An acceptor in a spherical valence band in an exchange field

The Luttinger parameters are γ₁ = 1 and γ₂ = γ₃ = 0.4. With spin-3/2 matrices J, in effective atomic units, H = p² − 0.4(p·J)² − 0.05J_z − 1/r. Enclose E, the lowest level with F_z = L_z + J_z = 1/2 and even parity, in the 3D continuum.

Bounds are rounded outwards (lower ones down, upper ones up). Gaps and percentages come from the printed numbers.

The bands' inverse masses are 0.2 and 1.8. At p = 0 the states J_z = 3/2, 1/2, −1/2, −3/2 have energies −0.075, −0.025, 0.025 and 0.075, so the lowest edge is E₀ = −0.075. The kinetic energy is ½p·Gp for a 12×12 matrix G, whose symmetric choice has eigenvalues −0.6 (×4), 1.4 (×6) and 3 (×2). The momenta commute, so 0.8iε_abc J_c can be added to G_ab for free, which makes them 0.2 (×10) and 5 (×2).

The kinetic energy is at least 0.1p², and the sector's lowest Coulomb level has n = 1, so E ≥ −1/(2·0.2·1²) − 0.075 ≥ −2.575. From above, the trial function e^(−λr) with nℓ, m, spin = 1s, 0, 1/2 has ⟨H⟩ = 0.5λ² − λ − 0.025, and λ = 1 gives E ≤ −0.525.

To prove E ≥ ε, show that H − ε has no negative eigenvalue. For a share t of the kinetic energy, write H − ε = [t(p² + λ²)/2 − 1/r] + W. The bracket is diagonal in the Sturmians, which are Coulomb functions with the common exponent λ and ⟨1/r⟩ = 1. Its entries are tλn − 1, with n = radial nodes + ℓ + 1, so only the first few are negative. W is a sum of squares ‖Xψ‖². Projecting each Xψ on a few Sturmians can only lower it, and leaves a finite matrix (Bazley–Fox).

Take t = 0.19, λ = 3.9 and ε = −1.52, so that W = ½p·(G − 0.19)p + diag(0.00005, 0.05005, 0.10005, 0.15005). Drop the last term, which is positive. Let c₁ to c₇ be ψ's coefficients on (nℓ, m, spin) = (1s, 0, 1/2), (2s, 0, 1/2), (3s, 0, 1/2), (3d, 2, −3/2), (3d, 1, −1/2), (3d, 0, 1/2), (3d, −1, 3/2). The bracket is nonnegative on all others, and on these it gives
  −0.259c₁² + 0.482c₂² + 1.223c₃² + 1.223c₄² + 1.223c₅² + 1.223c₆² + 1.223c₇².
Projected on n ≤ 2, the term in p·(G − t)p adds
  1.185(c₁ − (√3/3)c₃ + 1.140c₄ − (80√6/243)c₆ + 1.140c₇)²
  + 3.159(c₄ − 0.8554c₅ + 0.6941c₆ − 0.4878c₇)²
  + 0.04821(c₅ − 0.7279c₆ + 0.6855c₇)²
  + 0.04169(c₆ − 0.5562c₇)²
  + 0.03168(c₇)².
The sum has the diagonal 0.926, 0.482, 1.62, 5.92, 3.58, 3.58, 3.58. Eliminating c₇ down to c₁ gives the pivots 3.58, 2.22, 2.55, 3.53, 1.32, 0.482, 0.016. With no negative pivots, E ≥ −1.52.

Now every square is projected on n ≤ N + 1 and ℓ ≤ max ℓ + 1. The upper bound is Rayleigh–Ritz's on n ≤ N, with its own λ, and both are checked in interval arithmetic.
N | max ℓ | functions | λ | t | lower | upper | gap/binding | seconds, given λ
1 | 0 | 1 | 4 | 0.176 | −1.50 | −0.52 | 0.79 | 0.07
2 | 1 | 2 | 3.5 | 0.198 | −1.405 | −0.52 | 0.72 | 0.07
3 | 2 | 7 | 3.5 | 0.198 | −1.336 | −1.251 | 0.069 | 0.07
5 | 4 | 21 | 3.5 | 0.198 | −1.3191 | −1.298 | 0.017 | 0.08
7 | 5 | 39 | 3.5 | 0.198 | −1.3143 | −1.3057 | 0.0070 | 0.09
10 | 6 | 82 | 3.5 | 0.198 | −1.3117 | −1.3086 | 0.0025 | 0.1
14 | 7 | 134 | 3.5 | 0.198 | −1.31053 | −1.30946 | 8.7e-4 | 0.2
20 | 8 | 260 | 3.5 | 0.198 | −1.31002 | −1.30964 | 3.1e-4 | 0.4
28 | 10 | 468 | 3.5 | 0.198 | −1.30983 | −1.309685 | 1.2e-4 | 1
34 | 12 | 682 | 3.5 | 0.198 | −1.309769 | −1.309691 | 6.3e-5 | 3
The binding energy obeys 1.234691 ≤ E₀ − E ≤ 1.234769, and relative gaps use its lower end. The earlier lower bounds fall short of the best upper one by 102% (heaviest mass) and 17% (the worked projection).

Keeping only the lowest angular momenta, at N = 20 and the same λ, with t searched afresh:
max ℓ | its weight in ψ at N = 34 (uncertified) | lower | upper
0 | 0.70327 | −1.354 | −0.52
2 | 0.29670 | −1.31002 | −1.30950
4 | 2.8e-5 | −1.31002 | −1.30964
6 | 7.8e-12 | −1.31002 | −1.30964

The best Ritz function's moments (uncertified), with the first trial's in brackets, are ⟨1/r⟩ ≈ 2.58 (1.00), ⟨r⟩ ≈ 0.647 (1.50), ⟨p²⟩ ≈ 11.3 (1.00), ⟨J_z⟩ ≈ 0.403 (0.500) and ⟨J_z²⟩ ≈ 0.728 (0.250).

Other levels, bounded the same way:
sector | level | lower | upper | level − E ≥ | ≤
F_z = 3/2, even | 1 | −1.3478 | −1.3476 | −0.0382 | −0.0378
F_z = 3/2, odd | 1 | −0.6213 | −0.6212 | 0.6883 | 0.6886
F_z = 1/2, odd | 1 | −0.5911 | −0.5910 | 0.7185 | 0.7188

The sector's lowest level of H + gJ_z is concave in g, and its slope is the mean ⟨J_z⟩. So the chords between lower bounds at ±g and E ≤ −1.309691 enclose that mean.
g | lower at g | lower at −g | mean ≥ | ≤
0.01 | −1.305761 | −1.313831 | 0.393 | 0.414
0.002 | −1.308964 | −1.310587 | 0.363 | 0.448
0.0002 | −1.309688 | −1.309861 | 0.01 | 0.85